Consistent marginals for the spin-½ XX J₁–J₂ chain with a Dzyaloshinskii–Moriya term

Each site n ∈ ℤ has a spin Sₙ of length ½ (ħ = 1), and

H = Σₙ [SˣₙSˣₙ₊₁ + SʸₙSʸₙ₊₁ − (SˣₙSˣₙ₊₂ + SʸₙSʸₙ₊₂) + 0.25 (SᶻₙSˣₙ₊₁ − SˣₙSᶻₙ₊₁)].

Bound the ground-state energy per site, e, by requiring a cluster's density matrix to look translation invariant.

Gaps and percentages come from the printed, rounded numbers, unless stated otherwise.

On S₁…S₅, sharing each term equally among its copies gives

K = (1/4) (Sˣ₁Sˣ₂ + Sʸ₁Sʸ₂ + Sˣ₂Sˣ₃ + Sʸ₂Sʸ₃ + Sˣ₃Sˣ₄ + Sʸ₃Sʸ₄ + Sˣ₄Sˣ₅ + Sʸ₄Sʸ₅) − (1/3) (Sˣ₁Sˣ₃ + Sʸ₁Sʸ₃ + Sˣ₂Sˣ₄ + Sʸ₂Sʸ₄ + Sˣ₃Sˣ₅ + Sʸ₃Sʸ₅) + (1/16) (Sᶻ₁Sˣ₂ − Sˣ₁Sᶻ₂ + Sᶻ₂Sˣ₃ − Sˣ₂Sᶻ₃ + Sᶻ₃Sˣ₄ − Sˣ₃Sᶻ₄ + Sᶻ₄Sˣ₅ − Sˣ₄Sᶻ₅),

whose translates add up to H. The lowest of the 32 levels of K is −0.62002. So e ≥ −0.6201 (bounds are verified and rounded outwards). Averaged over translations, the true state has the same reduced density matrix (marginal) on S₁…S₄ and S₂…S₅, and minimizing ⟨K⟩ under that condition raises the bound to −0.6089. To see what matters, each row below requires one more operator to have the same mean on all its copies in the cluster. Each was picked for its gain and simplicity, from up to 13 tried at that step.

operator | copies' means in the previous optimal density matrix | e ≥ | part of the full gain so far | lost if only this row is dropped (from unrounded values)
SᶻₙSᶻₙ₊₁ | −0.073, −0.040, −0.040, −0.073 | −0.6164 | 33% | 8%
SˣₙSˣₙ₊₂ + SʸₙSʸₙ₊₂ | 0.308, 0.332, 0.308 | −0.6147 | 48% | 32%
SˣₙSˣₙ₊₁ + SʸₙSʸₙ₊₁ | −0.300, −0.296, −0.296, −0.300 | −0.6136 | 58% | 18%
SᶻₙSˣₙ₊₂ | 0.027, 0.002, −0.008 | −0.6120 | 72% | 11%
SᶻₙSᶻₙ₊₂ | −0.063, −0.056, −0.063 | −0.6108 | 83% | 11%

The multipliers of these conditions add terms that cancel between translates. Rounded, they give the certificate

K′ = −0.152 (Sˣ₁Sˣ₂ + Sʸ₁Sʸ₂) + 0.627 (Sˣ₂Sˣ₃ + Sʸ₂Sʸ₃) + 0.708 (Sˣ₃Sˣ₄ + Sʸ₃Sʸ₄) − 0.183 (Sˣ₄Sˣ₅ + Sʸ₄Sʸ₅) − 0.545 (Sˣ₁Sˣ₃ + Sʸ₁Sʸ₃) + 0.208 (Sˣ₂Sˣ₄ + Sʸ₂Sʸ₄) − 0.663 (Sˣ₃Sˣ₅ + Sʸ₃Sʸ₅) + 0.062 (Sᶻ₁Sˣ₂ − Sˣ₁Sᶻ₂) + 0.063 (Sᶻ₂Sˣ₃ − Sˣ₂Sᶻ₃) + 0.063 (Sᶻ₃Sˣ₄ − Sˣ₃Sᶻ₄) + 0.062 (Sᶻ₄Sˣ₅ − Sˣ₄Sᶻ₅) + 0.224 Sᶻ₁Sᶻ₂ − 0.175 Sᶻ₂Sᶻ₃ − 0.275 Sᶻ₃Sᶻ₄ + 0.226 Sᶻ₄Sᶻ₅ + 0.081 Sᶻ₁Sˣ₃ − 0.012 Sᶻ₂Sˣ₄ − 0.069 Sᶻ₃Sˣ₅ − 0.055 Sᶻ₁Sᶻ₃ + 0.257 Sᶻ₂Sᶻ₄ − 0.202 Sᶻ₃Sᶻ₅.

The lowest of the 32 levels of K′ is −0.6109. So e ≥ −0.6109. The last row's −0.6108 uses the multipliers before rounding, and the full −0.6089 uses all the conditions, in separate certificates.

Matrix-product states of bond dimension χ give e ≤ −0.555 (χ = 2), −0.566 (χ = 4), −0.569 (χ = 8) and −0.570 (χ = 16 to 32). The best product state found has −0.5000, so the correlation energy is about 0.0700. The table's three lower bounds impose no condition, equal means for the terms of H, and equal marginals. The gap from the third to −0.570 is given relative to the correlation energy.

cluster | states | no condition | terms of H | marginals | gap | time
S₁S₂S₃ | 8 | −0.688 | −0.688 | −0.684 | 163% | 0.3 s
S₁…S₄ | 16 | −0.689 | −0.686 | −0.684 | 163% | 0.02 s
S₁…S₅ | 32 | −0.6201 | −0.6133 | −0.6089 | 56% | 0.04 s
S₁…S₆ | 64 | −0.626 | −0.612 | −0.6087 | 55% | 0.1 s
S₁…S₇ | 128 | −0.603 | −0.594 | −0.592 | 31% | 3 s

Hence −0.592 ≤ e ≤ −0.570. The lower bound comes from the marginals on S₁…S₇, by a separate certificate that is not printed. On S₁…S₇, operators outside H close 8% of the gap left at −0.594.

uncertified mean | optimum on 5 spins | on 7 | trial state
SˣₙSˣₙ₊₁ + SʸₙSʸₙ₊₁ | −0.302 | −0.297 | −0.291
SˣₙSˣₙ₊₂ + SʸₙSʸₙ₊₂ | 0.305 | 0.291 | 0.274
SᶻₙSˣₙ₊₁ − SˣₙSᶻₙ₊₁ | −0.008 | −0.011 | −0.023
SᶻₙSᶻₙ₊₁ | −0.056 | −0.052 | −0.048
SᶻₙSˣₙ₊₂ | 0.001 | 0.001 | 0.003
SᶻₙSᶻₙ₊₂ | −0.059 | −0.052 | −0.044

The optimum has entropy 1.02 bits on S₁…S₅ but 1.38 on S₁…S₄, a drop that no translation-invariant state can have. On S₁…S₇ the drop is 0.40 bits.

With coefficient g on O = SᶻₙSˣₙ₊₁ − SˣₙSᶻₙ₊₁, equal marginals within S₁…S₆ and freshly optimized trial states with χ ≤ 16 give:

g | e ≥ | e ≤ | product state | gap | ⟨O⟩ at the optimum | in the trial state
0.125 | −0.608 | −0.568 | −0.500 | 59% | −0.004 | −0.008
0.25 | −0.6087 | −0.570 | −0.5000 | 55% | −0.009 | −0.024
0.375 | −0.611 | −0.574 | −0.500 | 50% | −0.013 | −0.038
0.5 | −0.613 | −0.580 | −0.500 | 41% | −0.018 | −0.053
0.75 | −0.619 | −0.597 | −0.500 | 23% | −0.031 | −0.085